Frustrating spins 1/2 on a 13-site fragment of the kagome lattice

All 13 sites have spin s = 1/2. H = Σ J Sᵢ·Sⱼ over 16 bonds:
J = 1 on 1–2, 2–3, 2–4, 4–8, 5–6, 6–7, 6–10, 7–8, 8–9, 10–12, 11–12, 12–13
J = x on 1–3, 4–7, 7–10, 11–13
As x rises from 0, bound the first point x* at which the ground state's total spin changes.

Bounds are rounded outwards (lower ones down, upper ones up), and the intercepts and slopes of the states' lines are rounded up. Percentages come from the printed bounds.

Write H = A + xB. For x ≤ 0, Lieb–Mattis applies to the sublattices {1,3,4,5,7,9,10,11,13} and {2,6,8,12}, of spins 9×1/2 = 9/2 and 4×1/2 = 2, so S = 5/2. Let E be the lowest energy with S = 5/2, and F that of the other 6 sectors. Certified diagonalization (0.2 s) gives, at x = 0:
S | multiplets | energy ≥ | slope ⟨B⟩ ≤
1/2 | 429 | −4.701 | 0.683
3/2 | 572 | −4.784 | 0.821
5/2 | 429 | −4.854 | 0.912
7/2 | 208 | −3.309 | 0.850
9/2 | 65 | −1.454 | 0.919
11/2 | 12 | 0.686 | 0.993
The one sector left out has energy ≥ 2.999.

Split B into solvable pieces, with S(…) summing spins:
  S₇·S(4,10) ≥ −(1/2)×(1 + 1) = −1
  S₁·S₃ ≥ −(1/2)×(1/2 + 1) = −0.75; likewise S₁₁·S₁₃
So B ≥ −1 − 2×0.75 = −2.5. By Weyl, F ≥ −4.784 − 2.5x while E's state at x = 0 gives E ≤ −4.853 + 0.912x, so x* ≥ 0.069/3.412 ≥ 0.0202.

E and F are concave, so they lie above their chords and below their states' lines ⟨A⟩ + x⟨B⟩. The spin holds while one of E's lines is under F's chords, and has changed once one of F's lines is under E's chords. A coarse scan first finds the spin changed at x = 1, so start there.
x = 1: E ≥ −4.004 with line −4.724 + 0.721x, and F ≥ −5.175 (S = 1/2) with line −3.241 − 1.933x.
  −4.853 + 0.912x minus F's chord is −0.069 at 0 and 1.234 at 1, so x* ≥ 1×0.069/1.303 ≥ 0.052.
  −3.241 − 1.933x minus E's chord is 1.613 at 0 and −1.17 at 1, so x* ≤ 1×1.613/2.783 ≤ 0.58.
x = 0.3: E ≥ −4.584 with line −4.849 + 0.888x, and F ≥ −4.548 (S = 3/2) with line −4.771 + 0.747x.
  [0, 0.3] is safe: at worst, at 0.3, −4.582 < −4.548.
  −4.849 + 0.888x minus F's chord is −0.0346 at 0.3 and 1.214 at 1, so x* ≥ 0.3 + 0.7×0.0346/1.2486 ≥ 0.31.
x = 0.5: E ≥ −4.408 with line −4.839 + 0.864x, and F ≥ −4.405 (S = 3/2) with line −4.743 + 0.678x.
  [0.3, 0.5] is safe: at worst, at 0.5, −4.407 < −4.405.
  −4.839 + 0.864x minus F's chord is −0.002 at 0.5 and 1.2 at 1, so x* ≥ 0.5 + 0.5×0.002/1.202 ≥ 0.500.
  −4.743 + 0.678x minus E's chord is 0.004 at 0.5 and −0.061 at 1, so x* ≤ 0.5 + 0.5×0.004/0.065 ≤ 0.531.
x = 0.55: E ≥ −4.365 with line −4.8358 + 0.8563x, and F ≥ −4.4027 (S = 1/2) with line −3.9102 − 0.8951x.
  −4.8358 + 0.8563x minus F's chord is −0.00265 at 0.5 and 0.037865 at 0.55, so x* ≥ 0.5 + 0.05×0.00265/0.040515 ≥ 0.503.
  −4.743 + 0.678x minus E's chord is 0.004 at 0.5 and −0.0051 at 0.55, so x* ≤ 0.5 + 0.05×0.004/0.0091 ≤ 0.522.
x = 0.51: E ≥ −4.3993 with line −4.8391 + 0.8625x, and F ≥ −4.3982 (S = 3/2) with line −4.7417 + 0.6739x.
  [0.5, 0.51] is safe: at worst, at 0.51, −4.3992 < −4.3982.
  −4.8391 + 0.8625x minus F's chord is −0.001025 at 0.51 and 0.037975 at 0.55, so x* ≥ 0.51 + 0.04×0.001025/0.039 ≥ 0.5110.
  −4.7417 + 0.6739x minus E's chord is 0.001289 at 0.51 and −0.006055 at 0.55, so x* ≤ 0.51 + 0.04×0.001289/0.007344 ≤ 0.5171.
x = 0.52: E ≥ −4.3907 with line −4.8383 + 0.861x, and F ≥ −4.3964 (S = 3/2) with line −4.365 − 0.0603x.
  −4.8391 + 0.8625x minus F's chord is −0.001025 at 0.51 and 0.0058 at 0.52, so x* ≥ 0.51 + 0.01×0.001025/0.006825 ≥ 0.5115.
  −4.365 − 0.0603x minus E's chord is 0.003547 at 0.51 and −0.005656 at 0.52, so x* ≤ 0.51 + 0.01×0.003547/0.009203 ≤ 0.5139.
x = 0.513: E ≥ −4.3967 with line −4.8388 + 0.862x, and F ≥ −4.3961 (S = 3/2) with line −4.7411 + 0.6727x.
  [0.51, 0.513] is safe: at worst, at 0.513, −4.3966 < −4.3961.
  −4.8391 + 0.8625x minus F's chord is −0.0005375 at 0.513 and 0.0058 at 0.52, so x* ≥ 0.513 + 0.007×0.0005375/0.0063375 ≥ 0.5135.

So 0.5135 ≤ x* ≤ 0.5139. The width is 0.078% of the lower end, and Weyl's bound reached 3.9% of that end. To first order in x, S = 1/2 would cross at (−4.701 + 4.854)/(0.912 − 0.683) ≈ 0.668. Classical spins start to cant near 0.500. Further diagonalization finds a ground state with S = 3/2 at x = 0.515; S = 1/2 at x = 1, 1.5, 2, 3, 5 and 10.